Choosing moments to bound the energy of a six-site piece of the triangular lattice in the Hubbard model

The sites, with one orbital each, lie on a triangular grid:

 1   2   3   4
   5       6

The seven nearest-neighbour bonds are 1–2–3–4, 1–5, 2–5, 3–6 and 4–6. The Hamiltonian is H = −t Σ hᵢⱼ + U Σ nᵢ↑nᵢ↓, where hᵢⱼ = Σσ (c†ᵢσ cⱼσ + h.c.) hops along a bond. Here t = 1 and U = 12, so energies are in units of t.

E₀ is the lowest energy of this finite lattice model with four electrons. Which of nine families of constraints raise a lower bound on it most cheaply?

Bounds are rounded outwards (lower ones down, upper ones up). Unless stated otherwise, gaps and percentages come from the printed numbers.

The one-electron levels are −2.414, −1.732, 0.414, 1 (twice) and 1.732, so four free electrons close a shell below a gap of 2.146, at a total of −8.29. With the interaction, the best determinant found, which breaks spin symmetry with |n↑ − n↓| up to 0.92, gives E₀ ≤ −3.38521, and a numerical eigenvector of spin 0 over 225 determinants gives E₀ ≤ −5.30704. Their difference, 1.92183, serves as the correlation energy.

A ground state makes the matrix ⟨A†B⟩ positive semidefinite for A, B in any list of operators, and has ⟨A†(Σnᵢ − 4)⟩ = 0, so the least ⟨H⟩ under these conditions is a lower bound. The first list has 1, cᵢσ, nᵢ, nᵢ↑nᵢ↓, cᵢ↑cᵢ↓, the spins Sᵢ and their adjoints. Averaging over spin rotations and the eight permutations of the sites that preserve H leaves 36 unknown moments, and the bound is −8.29254, which up to rounding is no better than dropping the interaction. No state has the optimal moments found. They make site 2 empty, single and double with probabilities p₀ = 0.289, p₁ = 0.711 and p₂ = 0.000, for which Cauchy–Schwarz limits √(⟨h₁₂⟩² + ⟨h₂₃⟩² + ⟨h₂₅⟩²) to √(8p₁)(√p₀ + √p₂) = 1.28, yet they have √(1.284² + 0.577² + 1.284²) = 1.91.

At site 2 the equations of motion are
  [c₂↑, H] = −c₁↑ − c₃↑ − c₅↑ + 12n₂↓c₂↑,
  [n₂↓c₂↑, H] = 12n₂↓c₂↑ − (n₂↓c₁↑ − S⁻₂c₁↓ + c†₁↓c₂↑c₂↓) − (n₂↓c₃↑ − S⁻₂c₃↓ + c†₃↓c₂↑c₂↓) − (n₂↓c₅↑ − S⁻₂c₅↓ + c†₅↓c₂↑c₂↓).
They suggest some of these nine candidates, each taken together with adjoints, spin-rotated images and i ↔ j:
- Hubbard operators: nᵢ↓cᵢ↑ on the 6 sites
- spin-flip hops: c†ᵢ↑cⱼ↓ on the 7 bonds
- singlet pairs: cᵢ↑cⱼ↓ − cᵢ↓cⱼ↑ on the 7 bonds
- spin-dressed electrons: Sᶻᵢcⱼ↑ + S⁻ᵢcⱼ↓ on the 7 bonds
- pair-dressed holes: c†ⱼ↓cᵢ↑cᵢ↓ on the 7 bonds
- spin twists: Sᵢ×Sⱼ on the 7 bonds
- spin-dressed Hubbard operators: Sᶻᵢ(nⱼ↓ − ½)cⱼ↑ + S⁻ᵢ(nⱼ↑ − ½)cⱼ↓ on the 7 bonds
- distant spin dressings: Sᶻᵢcₖ↑ + S⁻ᵢcₖ↓ on the 4 pairs i, k two bonds apart
- two-site density matrices: ρ ⪰ 0 on the 7 bonds

Each round tries every candidate left. The table gives the share of the remaining gap that it closes, and in brackets the moments that it adds. Of those that close at least 2% and a third of the round's largest share, the best per added moment is kept. A row ends when its family is kept. We stop after six rounds. Figures for sets whose bounds aren't printed use unrounded values.

candidate | round 1 | round 2 | round 3 | round 4 | round 5 | round 6
Hubbard operators | 86% (12) | 73% (5)
spin-flip hops | 11% (22) | 25% (18) | 1% (18) | 2% (14) | 1% (12) | 0.3% (12)
singlet pairs | 48% (18) | 20% (14) | 0% (14) | 0% (14) | 0% (14) | 0% (14)
spin-dressed electrons | 0% (35) | 38% (28) | 71% (36) | 71% (45)
pair-dressed holes | 73% (30) | 29% (26) | 19% (37) | 22% (47) | 58% (54) | 28% (71)
spin twists | 0% (4) | 13% (4) | <0.1% (4) | 0% (4) | 0% (4) | 1% (1)
spin-dressed Hubbard operators | 0% (39) | 19% (32) | 61% (36) | 61% (54) | 77% (58)
distant spin dressings | 0% (15) | 6% (15) | 45% (18)
two-site density matrices | 72% (7)

round | added | moments | largest block | seconds for the kept set | E₀ ≥ | gap/correlation energy
1 | two-site density matrices | 43 | 4 | 0.05 | −6.15790 | 44%
2 | Hubbard operators | 48 | 4 | 0.05 | −5.53356 | 12%
3 | distant spin dressings | 66 | 6 | 0.05 | −5.43053 | 6.4%
4 | spin-dressed electrons | 111 | 10 | 0.08 | −5.34323 | 1.9%
5 | spin-dressed Hubbard operators | 169 | 14 | 0.09 | −5.31548 | 0.44%
6 | pair-dressed holes | 240 | 18 | 0.1 | −5.31315 | 0.32%

The spin-dressed electrons work together with the two-site density matrices: they raise the bound by under 0.001 in round 1, but by 0.327 in round 2. Once the two-site density matrices are in, the gain from Hubbard operators falls from 2.561 to 0.62434. Leaving one family out of the final set multiplies its gap by 1.30 (two-site density matrices), 18 (Hubbard operators), 1.32 (distant spin dressings), 5.2 (spin-dressed electrons), 2.5 (spin-dressed Hubbard operators) and 1.38 (pair-dressed holes).

Here are some uncertified moments of the optima found, beside the symmetry-averaged trial state's. Some spin correlations are left out.

moment | round 1 | round 2 | round 6 | trial state
⟨n₁⟩ | 0.658 | 0.659 | 0.670 | 0.671
⟨n₂⟩ | 0.684 | 0.682 | 0.660 | 0.659
⟨n₁↑n₁↓⟩ | 0.011 | 0.011 | 0.012 | 0.012
⟨n₂↑n₂↓⟩ | 0.020 | 0.011 | 0.014 | 0.014
⟨h₁₂⟩ | 1.018 | 0.917 | 0.960 | 0.963
⟨h₁₅⟩ | 1.003 | 1.004 | 0.979 | 0.980
⟨h₂₃⟩ | 1.086 | 0.651 | 0.420 | 0.405
⟨S₁·S₂⟩ | – | – | −0.223 | −0.223
⟨S₁·S₅⟩ | – | – | −0.250 | −0.251
⟨S₂·S₃⟩ | – | – | −0.026 | −0.025

The mean occupations per one-electron orbital, each rounded on its own, are:

level | round 1 | round 2 | round 6 | trial state
−2.414 | 1.974 | 1.681 | 1.671 | 1.672
−1.732 | 1.630 | 1.594 | 1.645 | 1.646
0.414 | 0.026 | 0.404 | 0.194 | 0.187
1.000 | 0.157 | 0.157 | 0.181 | 0.181
1.732 | 0.057 | 0.007 | 0.129 | 0.134

With the multipliers checked in interval arithmetic, the families kept give −5.31315 ≤ E₀ ≤ −5.30704. For other values of U, here is the bracket with the first list and Hubbard operators, and the share of it that one more family closes.

U | −8 | −2 | 1 | 2 | 4 | 8 | 16
E₀ ≤ | −18.383 | −9.932 | −7.690 | −7.206 | −6.501 | −5.713 | −5.066
E₀ ≥ | −18.582 | −9.982 | −7.704 | −7.254 | −6.647 | −6.029 | −5.561
spin-flip hops | 0% | 0% | 0% | 0% | 0% | 0% | 2%
singlet pairs | 0% | 0% | 0% | 0% | 0% | 6% | 13%
spin-dressed electrons | 14% | 61% | 84% | 84% | 84% | 83% | 83%
pair-dressed holes | 25% | 38% | 48% | 50% | 49% | 40% | 27%
spin twists | 0% | 0% | <0.1% | 0% | 0% | 0% | 0%
spin-dressed Hubbard operators | 15% | 32% | 50% | 56% | 63% | 69% | 73%
distant spin dressings | 5% | 38% | 63% | 67% | 70% | 67% | 53%
two-site density matrices | 1% | 3% | 20% | 24% | 30% | 43% | 48%